Moment hierarchy for the mixed-field Ising antiferromagnet on the bilayer honeycomb lattice, J = (1, 1), g = 2, h = 2

Spins 1/2 with Pauli matrices X, Y, Z sit on the infinite bilayer honeycomb lattice. Its 2D cell has four sites (A1 to A4), and A2(−1,0) is A2 shifted by (−1,0) cells. Each cell's eight bonds form two symmetry classes:
class 1, J₁ = 1: A1–A2, A1–A2(−1,0), A1–A2(0,−1), A3–A4, A3–A4(1,0), A3–A4(0,1) (in a layer, making separate nets)
class 2, J₂ = 1: A1–A4, A2–A3 (rungs, making dimers)
H = Σ J ZᵢZⱼ − h Σ Xᵢ − g Σ Zᵢ counts each bond once, with g = 2 and h = 2. Bound the ground-state energy per site, e.

Bounds and proved ranges are rounded outwards (lower ends down, upper ends up). Gaps and percentages come from the printed numbers.

Let z₁, z₂ be the means of ⟨ZZ⟩ over each class, x that of ⟨X⟩ over the sites and m that of ⟨Z⟩ over the sites. Then e = 1.5 z₁ + 0.5 z₂ − 2x − 2m. Squares give a first bound. Products are symmetrized, so that anticommuting strings cancel, and a string outside H is bounded by ±1.
Call A1 site 0 and A2, A2(−1,0), A2(0,−1), A4 sites 1 to 4, with T₁ = Z₀Z₁+Z₀Z₂+Z₀Z₃, T₂ = Z₀Z₄, T₃ = X₀ and T₄ = Z₀. For V = −1.44 − 0.25 T₁ − 0.25 T₂ + T₃ + 0.59 T₄,
  0 ≤ V² = 2.0736 + 0.72 T₁ + 0.72 T₂ − 2.88 T₃ − 1.6992 T₄ + 0.0625 T₁² + 0.125 T₁T₂ − 0.5 T₁T₃ − 0.295 T₁T₄ + 0.0625 T₂² − 0.5 T₂T₃ − 0.295 T₂T₄ + T₃² + 1.18 T₃T₄ + 0.3481 T₄².
On average T₁ = 3z₁, T₂ = z₂, T₃ = x, T₄ = m, T₁² ≤ 9, T₁T₂ ≤ 3, T₁T₃ = 0, T₁T₄ = 3m, T₂² = 1, T₂T₃ = 0, T₂T₄ = m, T₃² = 1, T₃T₄ = 0 and T₄² = 1, so 2.16 z₁ + 0.72 z₂ − 2.88 x − 2.8792 m ≥ −4.4217.
Multiplying by 25/36 gives e ≥ −3.07063 + R, with the remainder R = −0.00056 m (rounded away from zero). Since m ≤ 1, R ≥ −0.00056. So e ≥ −3.0712.

Any state bounds e from above. These repeat a unit along the given cell vectors, perhaps with commuting or disjoint gates on top, so that interval arithmetic can evaluate them on the infinite lattice.
optimized unit | repeated by | e ≤
four unentangled spins | (1,0) (0,1) | −2.6180
four spins with 8 commuting gates exp(−iθSᶻSᶻ), one a bond, in local axes | (1,0) (0,1) | −2.6351
one 16-site cluster | (2,0) (0,2) | −2.6315
one 12-site cluster joined by three 4-site gates | (1,1) (1,−2) | −2.6373

The matrix ⟨P†Q⟩ over any list of operators is positive semidefinite in every state. A ground state averaged over symmetries keeps its energy, so entries can be equated under translations and 24 point operations, and many vanish or coincide by spin symmetries and time reversal. Optimizing over the remaining entries, or moments, is a semidefinite program, whose dual certificate is verified in interval arithmetic. The list is centred on A1, with 1 included, and reach is the sum of an operator's sites' distances from the centre, in bonds. For example, with A1, A2, A4, A2(−1,0) as sites 0 to 3, the matrix's real part includes
P \ Q | Z₀ | Z₁ | Z₂ | Z₃ | iY₀
Z₀ | 1 | z₁ | z₂ | z₁ | x
Z₁ | z₁ | 1 | ⟨Z₁Z₂⟩ | ⟨Z₁Z₃⟩ | 0
Z₂ | z₂ | ⟨Z₁Z₂⟩ | 1 | ⟨Z₁Z₂⟩ | 0
Z₃ | z₁ | ⟨Z₁Z₃⟩ | ⟨Z₁Z₂⟩ | 1 | 0
iY₀ | x | 0 | 0 | 0 | 1

rung | operators added (how many) | moments | e ≥ | relative gap to −2.6373 | uncertified z₁, z₂, x, m | seconds
1 | X, Y, Z to reach 1 (15); H's own bond strings to reach 1 (4) | 23 | −2.7556 | 4.5% | −0.54, −0.54, 0.68, 0.16 | <0.1
2 | X, Y, Z to reach 3 (87); H's own bond strings to reach 3 (16) | 149 | −2.6897 | 2.0% | −0.54, −0.54, 0.64, 0.16 | 0.1
3 | other Pauli strings on bonds to reach 1 (32) | 325 | −2.6573 | 0.76% | −0.53, −0.53, 0.64, 0.16 | 0.2
4 | products of spins two steps apart to reach 2 (135) | 1076 | −2.6494 | 0.46% | −0.53, −0.53, 0.64, 0.16 | 1
5 | X, Y, Z to reach 4 (150); H's own bond strings to reach 5 (40); three-spin products to reach 2 (162) | 3782 | −2.6445 | 0.27% | −0.53, −0.53, 0.64, 0.15 | 22
Three-spin products live on connected triples.

Starting from rung 4's −2.6494, each group of operators is either dropped or extended by one shell, and the extensions' gains were used to choose rung 5:
operators | e ≥ if dropped | next reach (how many) | moments | e ≥ if extended
X, Y, Z | −2.6582 | 4 (150) | 1573 | −2.6468
H's own bond strings | −2.6501 | 5 (40) | 1299 | −2.6494
other Pauli strings on bonds | −2.6548 | 3 (128) | 1956 | −2.6466
products of spins two steps apart | −2.6573 | not run | – | –
three-spin products | absent | 2 (162) | 1792 | −2.6470
Dropping X, Y, Z costs most, 0.0088 or 73% of that rung's gap. Of the extensions that were run, that of other Pauli strings on bonds gains most, 0.0028 or 23% of that rung's gap.

Rung 5 raises the −3.0712 worked out above to −2.6445, with a separate certificate that isn't printed. So −2.6445 ≤ e ≤ −2.6373, which is 0.0193 to 0.0265 below the unentangled state's −2.6180. Diagonalizing 16 sites with periods (2,−2) (1,1) gives an uncertified −2.6420. Minimizing and maximizing a mean under rung 4 and e ≤ −2.6373 bounds it too.
symmetry-averaged mean | rung 5, uncertified | best trial state | proved range
z₁ | −0.531 | −0.543 | −0.648 to −0.390
z₂ | −0.533 | −0.545 | −0.652 to −0.388
x | 0.637 | 0.625 | not run
m | 0.154 | 0.150 | 0.101 to 0.216
ZZ on A1–A3 (2 steps) | 0.558 | not run | 0.428 to 0.664
ZZ on A1–A1(1,0) (2 steps) | 0.551 | not run | 0.415 to 0.661
ZZ on A1–A2(1,−1) (3 steps) | −0.499 | not run | −0.636 to −0.322
ZZ on A1–A4(1,0) (3 steps) | −0.500 | not run | not run
ZZ on A1–A3(1,−1) (4 steps) | 0.546 | not run | not run

At other values of h, rung 4 and a state with commuting gates, its repeating unit and angles chosen afresh for each row, give these bounds, beside the rung's uncertified means:
h | e ≥ | e ≤ | relative gap | z₁ | z₂ | x | m | ZZ on A1–A3
0.5 | −2.0416 | −2.0414 | 0.0098% | −0.97 | −0.97 | 0.17 | 0.01 | 0.97
1 | −2.1651 | −2.1637 | 0.065% | −0.87 | −0.87 | 0.33 | 0.05 | 0.87
1.5 | −2.3681 | −2.3625 | 0.24% | −0.72 | −0.72 | 0.48 | 0.10 | 0.73
2.5 | −3.0091 | −2.9823 | 0.90% | −0.30 | −0.31 | 0.80 | 0.21 | 0.34
3 | −3.4357 | −3.4104 | 0.74% | −0.13 | −0.14 | 0.90 | 0.24 | 0.17
4 | −4.3602 | −4.3507 | 0.22% | −0.07 | −0.07 | 0.94 | 0.23 | 0.10